The three lowest ³P° levels of Li⁺, with the nucleus screened at κ = 0.008

Two electrons move in continuous space around a fixed nucleus of charge 3. In atomic units,
H = p₁²/2 + p₂²/2 − 3exp(−0.008r₁)/r₁ − 3exp(−0.008r₂)/r₂ + 1/r₁₂.
The ³P° sector has L = 1, odd parity and antisymmetry in the positions of 1 and 2. Its continuum starts at E∞, the screened 1s energy of Li²⁺. Enclose its lowest levels E₁ ≤ E₂ ≤ E₃, relative to the binding energies Bₖ = E∞ − Eₖ, taking the bound on E₄ from a homotopy.

Bounds and the final ranges are rounded outwards (lower ends down, upper ends up), but Ritz values along the path to the nearest. Gaps, shortfalls and margins come from the printed numbers, unless stated otherwise.

The start. Dropping 1/r₁₂ leaves H(0), two electrons in −3exp(−0.008r)/r. Counting nodes in interval arithmetic gives −4.47604792 ≤ E∞ ≤ −4.47604791. Every other orbital lies above −1.2, and twice that exceeds E∞, so below E∞ one electron stays in 1s. Screening raises a level by between 0 and 0.024:
orbital | Coulomb | screened ≥ | Coulomb + 0.024
2p | −1.12500 | −1.10117 | −1.10100
3p | −0.50000 | −0.47641 | −0.47600
4p | −0.28125 | −0.25798 | −0.25725
5p | −0.18000 | −0.15713 | −0.15600
6p | −0.12500 | −0.10262 | −0.10100
7p | −0.09184 | −0.07002 | −0.06784
8p | −0.07031 | −0.04912 | −0.04631
9p | −0.05556 | −0.03504 | −0.03156
10p | −0.04500 | −0.02521 | −0.02100
11p | −0.03719 | −0.01817 | −0.01319
Adding E∞, the lowest ³P° levels of H(0) are at least −5.5773 (1s2p), −4.9525 (1s3p), −4.7341 (1s4p), −4.6332 (1s5p), −4.5787 (1s6p), −4.5461 (1s7p), −4.5252 (1s8p), −4.5111 (1s9p), −4.5013 (1s10p) and −4.4943 (1s11p).

The homotopy. H(t) = H(0) + t/r₁₂ increases with t, so a lower bound on a level holds for all later t. Each step picks a t at which level j is still under the known bound ρ on level j + 1, and bounds level j by Temple's inequality, Eⱼ ≥ ⟨H⟩ − σ²/(ρ − ⟨H⟩), for a function of 174 terms with variance σ². It starts from H(0)'s level 8, and rounds each bound down:
t | known | ⟨H(t)⟩ | σ² | new
0.32 | E₈ ≥ −4.5111 | −4.51151 | 1.02e-7 | E₇ ≥ −4.5118
0.635 | E₇ ≥ −4.5118 | −4.51241 | 4.21e-7 | E₆ ≥ −4.5132
0.94 | E₆ ≥ −4.5132 | −4.51429 | 1.04e-6 | E₅ ≥ −4.5153
1 | E₅ ≥ −4.5153 | −4.53544 | 2.05e-6 | E₄ ≥ −4.5356
So the index falls from 8 to 4, and that level's Ritz value at t = 1 is −4.5354.

The lowest Ritz values along the path, in the homotopy's space of 174 terms:
t | E₁ | E₂ | E₃ | E₄ | E₅
0 | −5.5772 | −4.9524 | −4.7340 | −4.6332 | −4.5787
0.25 | −5.4126 | −4.8769 | −4.6909 | −4.6054 | −4.5593
0.5 | −5.2577 | −4.8067 | −4.6511 | −4.5799 | −4.5416
0.75 | −5.1132 | −4.7420 | −4.6146 | −4.5565 | −4.5255
1 | −4.9800 | −4.6831 | −4.5816 | −4.5354 | −4.5110

Temple and Lehmann. Take the bound on E₄ as ρ = −4.5356. No level lies between E₃ and ρ, so (H − E₃)(H + 4.5356) ≥ 0. Any ψ with ⟨H⟩ < −4.5356 and variance σ² then gives E₃ ≥ ⟨H⟩ − σ²/(−4.5356 − ⟨H⟩). Temple's bound uses the third Rayleigh–Ritz function, and Lehmann's the function that maximizes the right-hand side, among
ψ = [w₂P(Ω) + w₁P(Ω − 2)] exp(−3r₁ − 0.38r₂) + w₂P(Ω − 2) exp(−4.5r₁ − 4.5r₂) − (1 ↔ 2),
where wⱼ = xⱼ + iyⱼ, and each P(n) is any polynomial of degree n in r₁, r₂, r₁₂ (absent for n < 0). The table gives the Ritz upper bound, that function's variance, the two lower bounds, and the gap from Lehmann to Ritz.
Ω | terms | Ritz | σ² | Temple | Lehmann | gap/B₃ | seconds
1 | 4 | −0.20 | 6.99 | – | – | – | 0.04
2 | 12 | −4.566 | 0.00398 | −4.70 | −4.594 | 0.27 | 0.1
3 | 28 | −4.5771 | 0.00789 | −4.77 | −4.5828 | 0.054 | 0.3
4 | 55 | −4.5807 | 0.00470 | −4.69 | −4.5825 | 0.017 | 0.6
5 | 96 | −4.58144 | 0.00123 | −4.609 | −4.58196 | 0.0049 | 2
6 | 154 | −4.58153 | 2.42e-4 | −4.5868 | −4.58181 | 0.0027 | 4
Up to Ω = 1 the Ritz value exceeds −4.5356, so no lower bound is given. Interval arithmetic certifies −4.58181 ≤ E₃ ≤ −4.58153, and the upper bound gives the scale B₃ ≈ 0.1055.

A certificate of 10 terms:
ψ = (1 − 0.976r₂ − 0.00486r₁₂ + 0.244r₂² + 0.00188r₂r₁₂ − 0.0163r₂³ − 0.000145r₂²r₁₂) w₂ exp(−3r₁ − 0.38r₂) + (−1.75r₂ − 0.935r₁ + 0.757r₁₂) w₂ exp(−4.5r₁ − 4.5r₂) − (1 ↔ 2)
has ⟨H⟩ ≈ −4.55152 and σ² ≈ 4.979e-4. Subtracting 4.979e-4/0.01592 gives E₃ ≥ −4.5828, which is 0.012 B₃ short of the upper bound. Refitting without each term in turn, with unrounded coefficients, multiplies the shortfall by 1.6, 2.4, 1.0, 4.1, 1.0, 7.5, 1.0, 1.1, 1.1, 1.1.

Where the slack in E₃ is. By quadrature, each range of the larger distance holds these shares of the Ritz function's probability and variance:
max(r₁, r₂) | probability at Ω = 5 | σ² at Ω = 2 | σ² at Ω = 5
below 0.2 | < 0.1% | 8.1% | 41.1%
0.2 to 1 | 0.9% | 58.3% | 33.8%
1 to 10 | 29.2% | 30.1% | 20.9%
10 to 30 | 69.9% | 3.5% | 3.9%
above 30 | < 0.1% | < 0.1% | 0.3%

Level 2. The lower bound on E₃, rounded down, now serves as ρ = −4.582, with
ψ = [w₂P(Ω) + w₁P(Ω − 2)] exp(−3r₁ − 1.1r₂) + w₂P(Ω − 2) exp(−4.5r₁ − 4.5r₂) − (1 ↔ 2).
Ω | terms | Ritz | σ² | Temple | Lehmann | gap/B₂ | seconds
1 | 4 | −4.52 | 0.145 | – | – | – | 0.05
2 | 12 | −4.656 | 0.0616 | −5.49 | −4.86 | 0.99 | 0.2
3 | 28 | −4.679 | 0.0150 | −4.84 | −4.691 | 0.058 | 0.3
4 | 55 | −4.6825 | 0.00319 | −4.715 | −4.6841 | 0.0077 | 0.6
5 | 96 | −4.68301 | 4.57e-4 | −4.6876 | −4.68316 | 7.2e-4 | 1
6 | 154 | −4.683069 | 4.98e-5 | −4.68357 | −4.683083 | 6.8e-5 | 3
Up to Ω = 1 the Ritz value exceeds −4.582, so no lower bound is given. At Ω = 2, by the unrounded values, Lehmann gives up about 0.0055 in ⟨H⟩ to cut σ² from 0.0616 to 0.0138. So −4.683083 ≤ E₂ ≤ −4.683069, and the upper bound gives the scale B₂ ≈ 0.2070.

A certificate of 9 terms:
ψ = (1 − 0.4r₂ + 0.1r₁₂ + 0.17r₂² − 0.025r₁r₂ + 0.027r₁r₁₂ − 0.018r₁₂² − 0.063r₂³ − 0.00049r₁r₂r₁₂) w₂ exp(−3r₁ − 1.1r₂) − (1 ↔ 2)
has ⟨H⟩ ≈ −4.6760 and σ² ≈ 0.00297. Subtracting 0.00297/0.094 gives E₂ ≥ −4.708, which is 0.12 B₂ short of the upper bound. Refitted without each term in turn, the shortfall grows by factors of 7.0, 3.1, 2.6, 2.1, 1.1, 1.2, 2.3, 9.6, 1.0.

Uncertified moments of three trial functions for E₂, where a cusp is the mean logarithmic slope of ψ at contact:
function | Ritz, Ω = 2 | Lehmann, Ω = 2 | Ritz, Ω = 6
⟨r₁⟩ = ⟨r₂⟩ | 2.541 | 2.457 | 3.255
⟨r₁₂⟩ | 4.632 | 4.467 | 6.045
⟨1/r₁₂⟩ | 0.2955 | 0.3083 | 0.2241
cusp in r₁ (Kato's value: −3) | −3.012 | −3.001 | −3.000

Level 1. The lower bound on E₂, rounded down, now serves as ρ = −4.684, with
ψ = [w₂P(Ω) + w₁P(Ω − 2)] exp(−3r₁ − 1.7r₂) + w₂P(Ω − 2) exp(−4.5r₁ − 4.5r₂) − (1 ↔ 2).
Ω | terms | Ritz | σ² | Temple | Lehmann | gap/B₁ | seconds
0 | 1 | −4.81 | 0.284 | −7.1 | −7.1 | 4.5 | 0.02
1 | 4 | −4.95 | 0.0679 | −5.21 | −5.08 | 0.26 | 0.03
2 | 12 | −4.9769 | 0.0195 | −5.044 | −4.9844 | 0.015 | 0.1
3 | 28 | −4.97971 | 0.00293 | −4.9897 | −4.98053 | 0.0016 | 0.3
4 | 55 | −4.979969 | 2.58e-4 | −4.98085 | −4.980054 | 1.7e-4 | 0.6
5 | 96 | −4.979985 | 2.32e-5 | −4.980064 | −4.979997 | 2.4e-5 | 2
6 | 154 | −4.9799862 | 1.54e-6 | −4.9799915 | −4.9799875 | 2.6e-6 | 4
At Ω = 2, by the unrounded values, Lehmann gives up about 0.0039 in ⟨H⟩ to cut σ² from 0.0195 to 0.00326. So −4.9799875 ≤ E₁ ≤ −4.9799862, and the upper bound gives the scale B₁ ≈ 0.5039.

A certificate of 8 terms:
ψ = (1 + 0.44r₂ + 0.21r₁₂ − 0.12r₁r₂ + 0.13r₁r₁₂ − 0.03r₁₂² + 0.12r₂³) w₂ exp(−3r₁ − 1.7r₂) + (0.011r₁₂) w₁ exp(−3r₁ − 1.7r₂) − (1 ↔ 2)
has ⟨H⟩ ≈ −4.97915 and σ² ≈ 0.00172. Subtracting 0.00172/0.29515 gives E₁ ≥ −4.9850, which is 0.0099 B₁ short of the upper bound. Refitted without each term in turn, the shortfall grows by factors of 48, 12, 5.7, 2.5, 2.5, 1.9, 19, 1.1.

What mattered for E₁. With the space at Ω = 5 restricted in one way at a time, the unrounded bounds lie this far from the unrounded Ritz value at Ω = 6, in units of B₁:
restriction | terms | Ritz above | Lehmann below
full space | 96 | 2.0e-6 | 2.0e-5
without exp(−4.5r₁ − 4.5r₂) | 76 | 7.9e-6 | 7.4e-5
no r₁₂ in P | 41 | 0.0028 | 0.054
even powers of r₁₂ in P | 60 | 1.8e-4 | 0.017
P linear in r₁₂ | 68 | 2.8e-5 | 0.0019
P quadratic in r₁₂ | 84 | 2.6e-6 | 9.9e-5
only the factor w₂ | 76 | 2.7e-6 | 2.8e-5

What the starting level buys:
start at t = 0 | steps in t | E₄ ≥ | margin over E₃'s upper bound, in B₃
E₄ ≥ −4.6332 | none | −4.6332 | too low
E₅ ≥ −4.5787 | 0.5 | −4.5807 | 0.0079
E₆ ≥ −4.5461 | 0.425, 0.84 | −4.5501 | 0.30
E₇ ≥ −4.5252 | 0.365, 0.725, 1 | −4.5358 | 0.43
E₈ ≥ −4.5111 | 0.32, 0.635, 0.94, 1 | −4.5356 | 0.44
E₉ ≥ −4.5013 | 0.285, 0.56, 0.83, 1, 1 | −4.5356 | 0.44
E₁₀ ≥ −4.4943 | 0.25, 0.495, 0.735, 0.98, 1, 1 | −4.5356 | 0.44

What follows. One unit of energy is about 27.211 eV, and the approximate values come from the lower ends. The last 2 columns show how far each lower bound falls short of the best upper one, divided by that level's scale.
k | Bₖ | ≈ Bₖ in eV | H(0) | Lehmann
1 | 0.5039382 to 0.5039396 | 13.7 | 1.2 | 2.6e-6
2 | 0.207021 to 0.207036 | 5.63 | 1.3 | 6.8e-5
3 | 0.10548 to 0.10577 | 2.87 | 1.4 | 0.0027
The fourth ³P° level is bound by at most 0.060.